Conditions for an energy difference from 2-RDM bounds: 6 electrons in 6 orbitals of azetidine with its C1–C4 bond stretched to 1.70 Å

Azetidine (C₃H₇N, SMILES C1CNC1, with its heavy atoms numbered from the left), with its C1–C4 bond stretched from 1.53 to 1.70 Å. Bond lengths in Å: N–C4 1.46; C4–H10 1.09. We keep 6 electrons in 6 localized RHF/6-31G orbitals, and freeze the other 26. Filled in the mean field: 1 = σ(N–C4), 2 = σ(C4–H10), 3 = σ(C1–C4). Empty: 4 = σ*(C1–C4), 5 = σ*(N–C4), 6 = σ*(C4–H10).

H = Σ h_pq E_pq + ½ Σ (pq|rs)(E_pq E_rs − δ_qr E_ps), where E_pq = a_p†a_q + b_p†b_q, and a and b annihilate up and down electrons. Our bounds are for this finite model, defined by these rounded integrals, with h_pq = h_qp, (pq|rs) = (qp|rs) = (rs|pq) and all others zero. Repulsion integrals under 15 were replaced by their mean field. All energies are in millihartree.
h11 = −3077, h22 = −2909, h33 = −2721, h44 = −2088, h55 = −2167, h66 = −2022, h12 = −111, h13 = −165, h14 = 51, h15 = 270, h16 = −51, h23 = −132, h24 = 60, h25 = 70, h26 = −351, h34 = 379, h35 = 58, h36 = −46, h45 = 24, h46 = −33, h56 = −14
(11|11) = 728, (11|22) = 392, (11|33) = 387, (11|44) = 394, (11|55) = 659, (11|66) = 402, (22|22) = 691, (22|33) = 386, (22|44) = 397, (22|55) = 423, (22|66) = 637, (33|33) = 610, (33|44) = 570, (33|55) = 404, (33|66) = 390, (44|44) = 578, (44|55) = 416, (44|66) = 403, (55|55) = 651, (55|66) = 434, (66|66) = 636
(14|14) = 15, (15|15) = 171, (16|16) = 16, (23|23) = 17, (24|24) = 22, (25|25) = 24, (26|26) = 158, (34|34) = 156, (35|35) = 17, (36|36) = 17, (45|45) = 21, (46|46) = 20, (56|56) = 24
(11|12) = 17, (11|13) = 22, (11|15) = 50, (11|25) = −35, (11|26) = 92, (11|34) = −91, (11|35) = −29, (11|45) = 20, (11|46) = 20, (22|15) = −95, (22|16) = 25, (22|23) = 16, (22|34) = −108, (22|36) = 23, (22|45) = −19, (33|13) = 22, (33|14) = −26, (33|15) = −73, (33|23) = 22, (33|24) = −30, (33|26) = 84, (33|45) = 16, (33|56) = 21, (44|13) = 16, (44|14) = −21, (44|15) = −82, (44|23) = 15, (44|24) = −23, (44|26) = 93, (44|56) = 19, (55|13) = 16, (55|15) = 22, (55|25) = −24, (55|26) = 105, (55|34) = −106, (55|35) = −21, (55|46) = 17, (66|15) = −96, (66|16) = 18, (66|34) = −112, (66|36) = 17
(12|25) = −17, (14|45) = −16, (15|26) = −38, (15|34) = 45, (16|56) = −17, (23|24) = −18, (23|46) = −15, (24|46) = 18, (25|56) = 20, (26|34) = −44, (35|45) = −18, (36|46) = −17

Let Δ be the energy of the lowest doublet with 7 electrons less that of the lowest singlet with 6, which is the energy of attaching an electron within these orbitals. The difference of two lower bounds only estimates Δ. A rigorous window takes each lower bound against the other state's upper bound, so its width is the sum of the two gaps. Which conditions narrow it? The variational 2-RDM (two-electron reduced density matrix) lower bound, or bootstrap, is a semidefinite program. Its unknowns are the one- and two-body moments (expectation values), and it minimizes ⟨H⟩ under conditions that the true state meets. The moments that it finds, the minimizer, need not be those of any state. They can be taken real, and averaged over spin rotations. For an open shell, averaging over rotations makes the program smaller but the bound weaker. We start with the sum rules ⟨N⟩ = 6, ⟨E_pq N⟩ = 6⟨E_pq⟩ and ⟨S²⟩ = 0 for the singlet, or ⟨N⟩ = 7, ⟨E_pq N⟩ = 7⟨E_pq⟩ and ⟨S²⟩ = ¾ for the doublet, and with ⟨O†O⟩ ≥ 0 for every O that removes two electrons (the P condition), adds two (Q) or moves one (G). At each step we try further conditions, going on to larger ones, up to a limit, if none gains much. We shortlist them by their results, and from that list keep for both states the cheapest that narrows the window at least three quarters as much as the best. Where a cost differs between the states we give the larger.

For orbital 1, say, α1 = a1†a1, β1 = b1†b1, α1′ = 1 − α1, n1 = E11, m1 = 2 − n1, q1 = n1 − 1, S1 is its spin, and z1, s1 and d1 project on zero, single and double occupation. Numbers are computed in floating point unless they are called proved. Proved bounds are rounded outwards. Unproved energies and gains can be off by 1 in their last digit, as we round them so that they add up. Working uses the printed numbers, an expectation value given without working uses the unrounded moments, and a 0 may be a small number rounded.

The upper bounds come from trial states. Their main configurations are given as the number of electrons in each orbital, with their weights rounded down.
With 6 electrons, the lowest singlet eigenvector is at −10816.562, with 222000 96.6%, 220200 1.3%, 022020 0.78%, 202002 0.74%, 211101 0.14%, 121110 0.13%.
With 7 electrons, the lowest doublet eigenvector is at −10394.690, with 222100 85.1%, 222010 11.1%, 212101 0.98%, 022120 0.57%, 202102 0.56%, 122110 0.52%.
They put Δ at 421.872.

Step 1. P, Q and G leave gaps of 2.480 and 6.929. So the difference of the two lower bounds has an error of −4.449, and the window on Δ has width 9.409.

We look at the singlet. We show a few of the moments, rounded, in units of 10⁻⁴. We mostly pick ones that differ a lot from the trial state's, or that a test below depends on.
moment | meaning | trial state | minimizer
m2m3 | holes in σ(C4–H10) times holes in σ(C1–C4) | 23 | 108
m2n4 | holes in σ(C4–H10) times electrons in σ*(C1–C4) | 28 | 111
n4n5 | electrons in σ*(C1–C4) times electrons in σ*(N–C4) | 20 | 77
n4n6 | electrons in σ*(C1–C4) times electrons in σ*(C4–H10) | 22 | 100
E52² | a pair from σ(C4–H10) to σ*(N–C4) | −199 | −444
E62² | a pair from σ(C4–H10) to σ*(C4–H10) | −1746 | −1789
E53E45 | electrons from σ(C1–C4) to σ*(N–C4) and from σ*(N–C4) to σ*(C1–C4) | −2 | 19
Against the trial state, the minimizer changes the terms of H that move no electrons by +3.66. Among the others, it saves most on moving a pair from σ(C4–H10) to σ*(C4–H10) (−0.68), then a pair from σ(C4–H10) to σ*(N–C4) (−0.59), then two electrons from σ(N–C4) and σ(C1–C4) to σ*(C1–C4) and σ*(N–C4) (−0.57).
With K = n4 + n5 + n6 electrons excited, ⟨K(K − 1)⟩/⟨K⟩ would be 1 for double excitations alone. It is 1.05 in the trial state and 1.61 in the minimizer, whose excitations come in larger bunches.

To find the numbered tests, we scan thousands of simple inequalities at the minimizer, and pick a few that it breaks, favouring short ones with a large estimated gain.

Erdahl's T2 condition is ⟨O†O + OO†⟩ ≥ 0 for any sum O of products of a creator followed by two annihilators. The three-body terms cancel.
(1) This tests the amplitude for moving a pair from σ*(C1–C4) to σ*(N–C4) with the T2 operators u = E45a1, v = E35a1 and w = E54a1, writing (u,v) for ⟨u†v + vu†⟩.
(u,u) = ⟨n5 + ½ m1n4 − ½ m1n5 − ½ n4n5 − 2 S4·S5⟩ = 203 + ½(75) − ½(380) − ½(77) − 2(2) = 8
(v,v) = ⟨m1 − ½ m1m3 − ½ m1n5 + ½ m3n5 − 2 S3·S5⟩ = 202 − ½(65) − ½(380) + ½(74) − 2(−3) = 22.5
(w,w) = ⟨n4 − ½ m1n4 + ½ m1n5 − ½ n4n5 − 2 S4·S5⟩ = 333 − ½(75) + ½(380) − ½(77) − 2(2) = 443
(u,v) = ⟨½ E43m1 + E53E45⟩ = ½(4) + 19 = 21
(u,w) = ⟨E54²⟩ = 96
(v,w) = ⟨E53E54⟩ = 0
For O = 6u − 3v − w, (O,O) = 36(8) + 9(22.5) + 443 − 36(21) − 12(96) + 6(0) = −974.5, which is impossible. The trial state gives 869. Mixing in 974.5/1843.5 ≈ 53% of the trial state would repair it, so alone it can close at most that much of the gap.

We look at the doublet.
moment | meaning | trial state | minimizer
n5 | electrons in σ*(N–C4) | 1370 | 1512
q4 | excess electrons in σ*(C1–C4) | −1106 | −1252
S1·S4 | spin correlation of σ(N–C4) and σ*(C1–C4) | 11 | 27
E51² | a pair from σ(N–C4) to σ*(N–C4) | −1436 | −1564
E42E64 | electrons from σ(C4–H10) to σ*(C1–C4) and from σ*(C1–C4) to σ*(C4–H10) | 210 | −265
Against the trial state, the minimizer changes the terms of H that move no electrons by +9.46. Among the others, it saves most on moving a pair from σ(N–C4) to σ*(N–C4) (−2.19), then a pair from σ(C1–C4) to σ*(C1–C4) (−1.89), then an electron from σ(C4–H10) to σ*(C4–H10) (−1.74).

(2) This tests the amplitude for moving an electron from σ(C4–H10) to σ*(C4–H10) with the T2 operators u = b2†a2a6, v = b4†a2a4 and w = b5†a2a5.
(u,u) = ⟨α2β2′α6 + α2′β2α6′⟩ = ⟨½ m2 − z2 + ⅔ S2·S6⟩ = ½(308) − 85 + ⅔(−83) ≈ 13.7
(v,v) = ⟨α2α4β4′ + α2′α4′β4⟩ = ⟨½ s4 + ⅔ S2·S4⟩ = ½(8687) + ⅔(34) ≈ 4366
(w,w) = ⟨α2α5β5′ + α2′α5′β5⟩ = ⟨½ n5 − d5 + ⅔ S2·S5⟩ = ½(1512) − 86 + ⅔(13) ≈ 679
(u,v) = ⟨−a6†b4†b2a4⟩ = ⟨−⅙ E62 − ⅙ E62q4 − ⅓ E42E64⟩ = −⅙(−1285) − ⅙(157) − ⅓(−265) ≈ 276
(u,w) = ⟨−a6†b5†b2a5⟩ = ⟨−⅙ E62n5 − ⅓ E52E65⟩ = −⅙(−178) − ⅓(−76) = 55
(v,w) = ⟨−a4†b5†b4a5⟩ = ⟨⅔ S4·S5⟩ = ⅔(−22) ≈ −14.7
For O = 15u − v − w, (O,O) = 225(13.7) + 4366 + 679 − 30(276) − 30(55) + 2(−14.7) ≈ −1832, which is impossible. The trial state gives 3196. So alone it can close at most 1832/5028 ≈ 36% of the gap.

(3) The spin of σ*(C1–C4) can couple to σ(N–C4) only while that holds one electron, and S1·S4 is −¾ in a singlet and ¼ in a triplet. So S1·S4 ≤ ¼ s1.
⟨¼ s1 − S1·S4⟩ = ¼(63) − 27 = −11.25, which is impossible. The trial state gives 7.

T1 is like T2, but for products of three annihilators. T2′ extends T2 by letting each of its two squares add its own single annihilators, on any of the same orbitals, to O. Braces limit O to some orbitals. Three sets in braces give the orbitals for each of O's three factors. Doublet or quartet limits O to that spin. We can ask that a few orbitals have a positive reduced density matrix, with only the electron numbers and spins that the other orbitals can complete. Its higher moments are new unknowns, shared with any other condition on those orbitals.
A condition's cost is its number of Lagrange multipliers: one for an equation or inequality, and r(r + 1)/2 for each spin block with r rows, which makes 2034 for P, Q and G. Its gain is the rise in the bound when we add it and solve again.
To search for good orbitals for a type of condition, we estimate the gains of many choices for one state, solve with up to three of the most promising, and list the best for that state. Other candidates may just take the orbitals of a numbered test. In all we solve with 31 conditions, and list 13.
condition | cost | singlet's gain | doublet's gain | error | width
(1) alone | 1 | 0.055 | 0.000 | −4.504 | 9.354
(2) alone | 1 | 0.003 | 0.099 | −4.353 | 9.307
(3) for every choice of orbitals | 30 | 0.007 | 0.037 | −4.419 | 9.365
T2 on {2,4} | 39 | 0.003 | 0.000 | −4.452 | 9.406
T2 on {1,4} | 39 | 0.000 | 0.009 | −4.440 | 9.400
quartet T2 on {1,4,5} | 45 | 0.095 | 0.209 | −4.335 | 9.105
T2 on {3,4,5}†{1}{4,5} | 99 | 0.151 | 0.000 | −4.600 | 9.258
density matrix of {2,4,6} | 105 | 0.310 | 1.329 | −3.430 | 7.770
T1 on {1,2}{1,5,6}{1,5,6} | 130 | 0.418 | 0.616 | −4.251 | 8.375
T2′ on {1,5}†{4}{1,4,5} | 146 | 0.000 | 0.083 | −4.366 | 9.326
T1 on {1,2,5,6} | 220 | 0.499 | 0.655 | −4.293 | 8.255
quartet T2 on {2,3,4,6} | 300 | 0.609 | 0.642 | −4.416 | 8.158
T1 on {5,6}{1,2,6}{2,4,5,6} | 423 | 0.545 | 1.252 | −3.742 | 7.612
We keep the density matrix of {2,4,6}, and the gaps become 2.170 and 5.600.

Step 2. The doublet has the larger gap.
moment | meaning | trial state | minimizer
n5 | electrons in σ*(N–C4) | 1370 | 1505
q4 | excess electrons in σ*(C1–C4) | −1106 | −1235
n5n6 | electrons in σ*(N–C4) times electrons in σ*(C4–H10) | 46 | 171
E43² | a pair from σ(C1–C4) to σ*(C1–C4) | −207 | −314
E51² | a pair from σ(N–C4) to σ*(N–C4) | −1436 | −1556

The negative eigenvalues of the whole T1 matrix, over spin orbitals, add up to −702 in those units, with most weight on products of the orbitals 145 (11%), 156 (8%), 256 (8%) and 266 (5%). Those of T2 add up to −3578, led by 5†45 (3%), 4†15 (3%), 3†34 (3%) and 2†15 (3%).

We solve with 20 conditions, and list 8.
condition | cost | singlet's gain | doublet's gain | error | width
quartet T2 on {1,4,5} | 45 | 0.183 | 0.199 | −3.414 | 7.388
T2 on {1,4,5}†{1}{4,5} | 99 | 0.216 | 0.230 | −3.416 | 7.324
T2′ on {1,4,5}†{4}{1,4} | 126 | 0.000 | 0.052 | −3.378 | 7.718
T1 on {1,2,5,6} | 220 | 0.417 | 0.630 | −3.217 | 6.723
T2′ on {1,4,5}†{1}{3,4,5} | 396 | 0.262 | 0.311 | −3.381 | 7.197
T1 on {1,3,4,5,6} | 875 | 0.885 | 1.064 | −3.251 | 5.821
T2 on {1,2,3,4,5}†{4,5}{1,4,5} | 940 | 0.387 | 0.613 | −3.204 | 6.770
T1 on {5,6}{2,4,5,6}{1,2,3,4,6} | 1008 | 0.836 | 1.467 | −2.799 | 5.467
We keep T1 on {1,3,4,5,6}, and the gaps become 1.285 and 4.536.

Step 3. The doublet has the larger gap.
moment | meaning | trial state | minimizer
m1n5 | holes in σ(N–C4) times electrons in σ*(N–C4) | 312 | 352
m2n5 | holes in σ(C4–H10) times electrons in σ*(N–C4) | 52 | 177
n5n6 | electrons in σ*(N–C4) times electrons in σ*(C4–H10) | 46 | 174
q4n5 | excess electrons in σ*(C1–C4) times electrons in σ*(N–C4) | −1128 | −1231
E43² | a pair from σ(C1–C4) to σ*(C1–C4) | −207 | −306

(4) An odd number of electrons in σ(N–C4), σ(C1–C4), σ*(C1–C4) and σ*(N–C4) leaves a net spin. With Y = m1 + m3 − q4 − n5 and T = S1 + S3 + S4 + S5, Y + 2Tz is odd, so its square is at least 1, and averaging over rotations gives 3Y² + 4T² ≥ 3.
⟨Y²⟩ = ⟨1 + m1 + m3 + n5 + 2 z1 + 2 z3 − s4 + 2 d5 + 2 m1m3 − 2 m1q4 − 2 m1n5 − 2 m3q4 − 2 m3n5 + 2 q4n5⟩ = 58
⟨T²⟩ = ⟨¾ s1 + ¾ s3 + ¾ s4 + ¾ s5 + 2 S1·S3 + 2 S1·S4 + 2 S1·S5 + 2 S3·S4 + 2 S3·S5 + 2 S4·S5⟩ = 7422
⟨3Y² + 4T² − 3⟩ = 3(58) + 4(7422) − 30000 = −138, which is impossible. The trial state gives 78.

We solve with 14 conditions, and list 8.
condition | cost | singlet's gain | doublet's gain | error | width
T2 on {1,2} | 39 | 0.000 | 0.000 | −3.251 | 5.821
T2′ on {2,6}†{2,5,6}{2,5,6} | 321 | 0.015 | 0.130 | −3.136 | 5.676
T1 on {2,6}{2,5,6}{3,4,5,6} | 328 | 0.115 | 0.675 | −2.691 | 5.031
density matrix of {1,3,4,5} | 860 | 0.091 | 0.997 | −2.345 | 4.733
T2 on {2,5,6}†{2,5,6}{4,5,6} | 1074 | 0.019 | 0.412 | −2.858 | 5.390
T2 on {1,2,4,5,6}†{5,6}{1,2,5,6} | 2155 | 0.177 | 0.618 | −2.810 | 5.026
T2 on {2,4,5,6} | 2380 | 0.027 | 0.554 | −2.724 | 5.240
all of T1 | 2695 | 0.873 | 2.281 | −1.843 | 2.667
We keep all of T1, and the gaps become 0.412 and 2.255.

Step 4. The doublet has the larger gap.
moment | meaning | trial state | minimizer
q4 | excess electrons in σ*(C1–C4) | −1106 | −1174
s4 | σ*(C1–C4) singly occupied | 8813 | 8748
n5n6 | electrons in σ*(N–C4) times electrons in σ*(C4–H10) | 46 | 121
E43² | a pair from σ(C1–C4) to σ*(C1–C4) | −207 | −287
E51² | a pair from σ(N–C4) to σ*(N–C4) | −1436 | −1488

We solve with 16 conditions, and list 7.
condition | cost | singlet's gain | doublet's gain | error | width
T1 on {1,2,3,4} | 220 | 0.000 | 0.000 | −1.843 | 2.667
T2 on {1,4,5} | 423 | 0.000 | 0.071 | −1.772 | 2.596
density matrix of {1,3,4,5} | 860 | 0.014 | 0.717 | −1.140 | 1.936
quartet T2 on {1,2,3,4,5} | 1275 | 0.015 | 0.378 | −1.480 | 2.274
T2′ on {1,3,4,5}†{1,4,5}{1,3,4,5} | 2646 | 0.002 | 0.447 | −1.398 | 2.218
quartet T2 | 4095 | 0.044 | 0.601 | −1.286 | 2.022
T2 on {1,2,3,5}†{3,4,5}{1,2,4,5,6} | 6636 | 0.014 | 0.327 | −1.530 | 2.326
We keep the density matrix of {1,3,4,5}, and the gaps become 0.398 and 1.538.

Step 5. The doublet has the larger gap.
moment | meaning | trial state | minimizer
m1n6 | holes in σ(N–C4) times electrons in σ*(C4–H10) | 14 | 42
m2n5 | holes in σ(C4–H10) times electrons in σ*(N–C4) | 52 | 104
n5n6 | electrons in σ*(N–C4) times electrons in σ*(C4–H10) | 46 | 104
E43² | a pair from σ(C1–C4) to σ*(C1–C4) | −207 | −245
E62E43 | electrons from σ(C4–H10) to σ*(C4–H10) and from σ(C1–C4) to σ*(C1–C4) | 489 | 592

We solve with 4 conditions, and list 2.
condition | cost | singlet's gain | doublet's gain | error | width
T2′ on {1,2,3,4,5,6}†{2,4,6}{2,3,4,6} | 5919 | 0.018 | 0.284 | −0.874 | 1.634
T2 on {1,2,3,6}†{2,4,6}{1,2,3,4,5} | 6636 | 0.025 | 0.117 | −1.048 | 1.794
We keep T2′ on {1,2,3,4,5,6}†{2,4,6}{2,3,4,6}, and the gaps become 0.380 and 1.254.

In one more step we find no promising test that differs much from the earlier ones. We solve with 5 conditions, but the one that we would keep narrows the window by only 9%. We stop without it.

For comparison, P, Q and G would leave 0.417 and 2.365 with all of T1 at a cost of 2695, or 0.050 and 0.128 with all of T2′ at a cost of 30201.

For the member of the multiplet with Sz = S, which S₊ annihilates, instead of the average over rotations, P, Q and G alone would cost 5772 and leave an energy gap of 2.369 for the doublet.

For the conditions that we kept, the Lagrange multipliers write H as a constant plus terms with nonnegative expectation values (a sum-of-squares certificate, too long to print). Rounding them and the trial states, checking in exact arithmetic and rounding the result outwards proves −10816.943 ≤ E(singlet) ≤ −10816.562 and −10395.946 ≤ E(doublet) ≤ −10394.690.
So 420.616 ≤ Δ ≤ 422.253.